Error bounds on the kinetic energy of HAlP⁻

HAlP⁻ is linear, in the order H–Al–P along z. It has Al–H = 1.62 Å and Al–P = 2.09 Å. Ĥ is the Coulomb Hamiltonian of 10 electrons (20 more are frozen) in 9 orbitals: 7σ² 8σ² 9σ² 3π⁴ of Hartree–Fock (RHF) in aug-cc-pVDZ, and the 4 virtual combinations closest to the STO-3G space. Its rounded integrals define a finite-basis problem, not the continuum one. Energies are in mEh, with totals counted from E(RHF) = −583.218 Eh. The Fock levels are 7σ −520 (77% on P), 8σ −349 (56% on H), 9σ −158 (64% on P), 3π −77 (74% on P), 4π 408 (73% on Al), 10σ 434 (49% on Al) and 11σ 861 (64% on Al). Percentages are uncertified weights of orbitals on atoms and, below, of vectors in excitations i → a of the RHF determinant (only the largest are listed).

ψ is the lowest of 1436 ¹A₁ states (in C₂v), and A is the kinetic energy, ½Σp² over the 10 active electrons (in Eh). Operators are projected on these states. Atomic orbitals are the valence STO-3G functions, projected on the active orbitals and Löwdin-orthogonalized. Enclose ⟨A⟩ in ψ from the means E, a and standard deviations σ, Δ of Ĥ, A in trial states φ: the normalized Møller–Plesset wavefunctions through a given order. A sharp floor under the second level may be used. Bounds are rounded outwards. Widths are taken from the printed bounds; other table entries, intermediate steps and diagnostics use unrounded values.

As an exception, ratios quoted in the text come from the printed numbers. Bounds on sin θ are rounded up, and the worst-case cos θ down.

The one-electron matrix of A has the rounded eigenvalues 0.59, 0.78 (×2), 1.26, 1.67, 1.85 (×2), 1.96, 3.14. Filling the unrounded ones from either end with 5 pairs gives A₋ = 10.1 ≤ A ≤ A₊ = 21. Shell by shell, RHF gives 2×1.654 (7σ) + 2×0.779 (8σ) + 2×1.319 (9σ) + 4×0.873 (3π) ≈ 11.0. The determinant's Δ² = 4×0.308² (3π → 4π) + 2×0.355² (7σ → 11σ) + 2×0.277² (8σ → 10σ) + 2×0.210² (9σ → 10σ) + 2×0.206² (7σ → 10σ) + 2×0.0861² (8σ → 11σ) ≈ 0.986², and its σ² = 257² is 23% 3π² → 4π², 18% 9σ 3π → 4π 10σ and 8.0% 9σ 3π → 4π 11σ. The second ¹A₁ level (92% 3π → 4π), rounded down, is β = 179. A verified Cholesky factorization of Ĥ − β plus a rank-one term proves that only ψ lies below it (this step needs the whole matrix, and is not timed below).

Write ψ = φ cos θ + χ sin θ, with χ ⊥ φ. Any admixture of levels above β adds to the spread of φ's energy, so (Temple, Eckart) tan θ ≤ σ/(β − E), which for order 1 is 107.8/(179 + 54.4): at worst, sin θ = 0.420 and cos θ = 0.9075. If B ⪰ 0 has mean b in φ, Cauchy–Schwarz gives ⟨B⟩ ≥ ⟨ψ|B|φ⟩²/b ≥ (b cos θ − Δ sin θ)²/b for a positive bracket (Weinhold). Here a = 11.07 and Δ = 0.9613. For B = A − 10.1 the bracket is 0.97×0.9075 − 0.9613×0.420 = 0.48, so ⟨A⟩ ≥ 10.1 + 0.48²/0.97 ≈ 10.3. For B = 21 − A the bracket is 9.93×0.9075 − 0.9613×0.420 = 8.61, so ⟨A⟩ ≤ 21 − 8.61²/9.93 ≈ 13.6.

The same steps for each trial state, with the milliseconds taken to find it, give:
φ | dimension | ms | E | σ | a | Δ | sin θ ≤ | lower | upper
RHF | 1 | <0.1 | 0.0 | 257 | 10.99 | 0.986 | 0.822 | A₋ | 18.6
order 1 | 78 | 3 | −54.4 | 108 | 11.07 | 0.961 | 0.420 | 10.3 | 13.6
order 2 | 751 | 4 | −61.4 | 55.4 | 11.07 | 1.00 | 0.225 | 10.6 | 12.1
order 3 | 1380 | 4 | −62.8 | 33.8 | 11.10 | 1.01 | 0.139 | 10.82 | 11.57
order 4 | 1436 | 5 | −63.2 | 23.5 | 11.10 | 1.02 | 0.0966 | 10.90 | 11.39
order 6 | 1436 | 7 | −63.3 | 15.2 | 11.11 | 1.02 | 0.0628 | 10.97 | 11.28
order 8 | 1436 | 8 | −63.3 | 11.6 | 11.11 | 1.02 | 0.0480 | 11.01 | 11.23

The RHF value, 10.995, is first excluded by order 8, and that proves that correlation in this space raises ⟨A⟩ by 0.01 to 0.24 Eh. The width at order 8 is 193% of 0.114, the distance from RHF's 10.995 to the uncertified true 11.109.

Diagonalization (uncertified) gives E₀ = −63.37 and ⟨A⟩ = 11.109, and locates the slack. For some of the trial states, the table compares the bound on sin θ that an exact E₀ would allow with the true value, and then shows what the error χ is made of and how much it changes ⟨A⟩:
φ | E − E₀ | Eckart's √((E − E₀)/(β − E₀)) | true sin θ | χ | cosine of χ and (A − a)φ | linear term, sin 2θ ⟨χ, Aφ⟩ | ⟨A⟩ − a
order 1 | 8.9 | 0.20 | 0.11 | 43% doubles | 0.051 | 0.010 | 0.035
order 2 | 2.0 | 0.092 | 0.047 | 58% doubles | 0.37 | 0.035 | 0.040
order 3 | 0.58 | 0.049 | 0.024 | 43% doubles | 0.11 | 0.0054 | 0.0066
order 4 | 0.21 | 0.030 | 0.013 | 47% doubles | 0.32 | 0.0083 | 0.0086
order 6 | 0.057 | 0.016 | 0.0047 | 31% doubles | 0.23 | 0.0021 | 0.0022

At order 2, the bound on sin θ is 4.8 times the truth: it allows for an error only 242 above E₀, while the root-mean-square excitation is 1180.

With order 8's sin θ ≤ 0.0480, other observables are bounded too:
observable | range | RHF | a | Δ | lower | upper
electric field gradient at Al, Σq(3z² − r²)/r⁵ over all other charges q, about that nucleus (in a.u.) | [−6.5, 4.2] | −0.83 | −0.69 | 1.89 | −0.89 | −0.49
double occupancy of H, n↑n↓ in its atomic 1s orbital | [0, 1] | 0.419 | 0.364 | 0.481 | 0.318 | 0.411

Varying Al–P, with new orbitals, order 8 gives:
Al–P | β − E | σ | sin θ ≤ | range | a | Δ | lower | upper
1.80 Å | 298 | 2.65 | 0.00891 | [10.7, 22.4] | 12.071 | 1.10 | 12.051 | 12.092
2.09 Å | 242 | 11.6 | 0.0480 | [10.1, 21] | 11.11 | 1.02 | 11.01 | 11.23
2.40 Å | 194 | 47.2 | 0.237 | [9.79, 19.7] | 10.64 | 0.966 | 10.21 | 11.60
2.80 Å | 145 | 114 | 0.619 | [9.45, 18.56] | 10.56 | 0.864 | 9.55 | 14.43
3.30 Å | 113 | 58.2 | 0.460 | [9.56, 17.82] | 10.72 | 0.659 | 10.01 | 12.75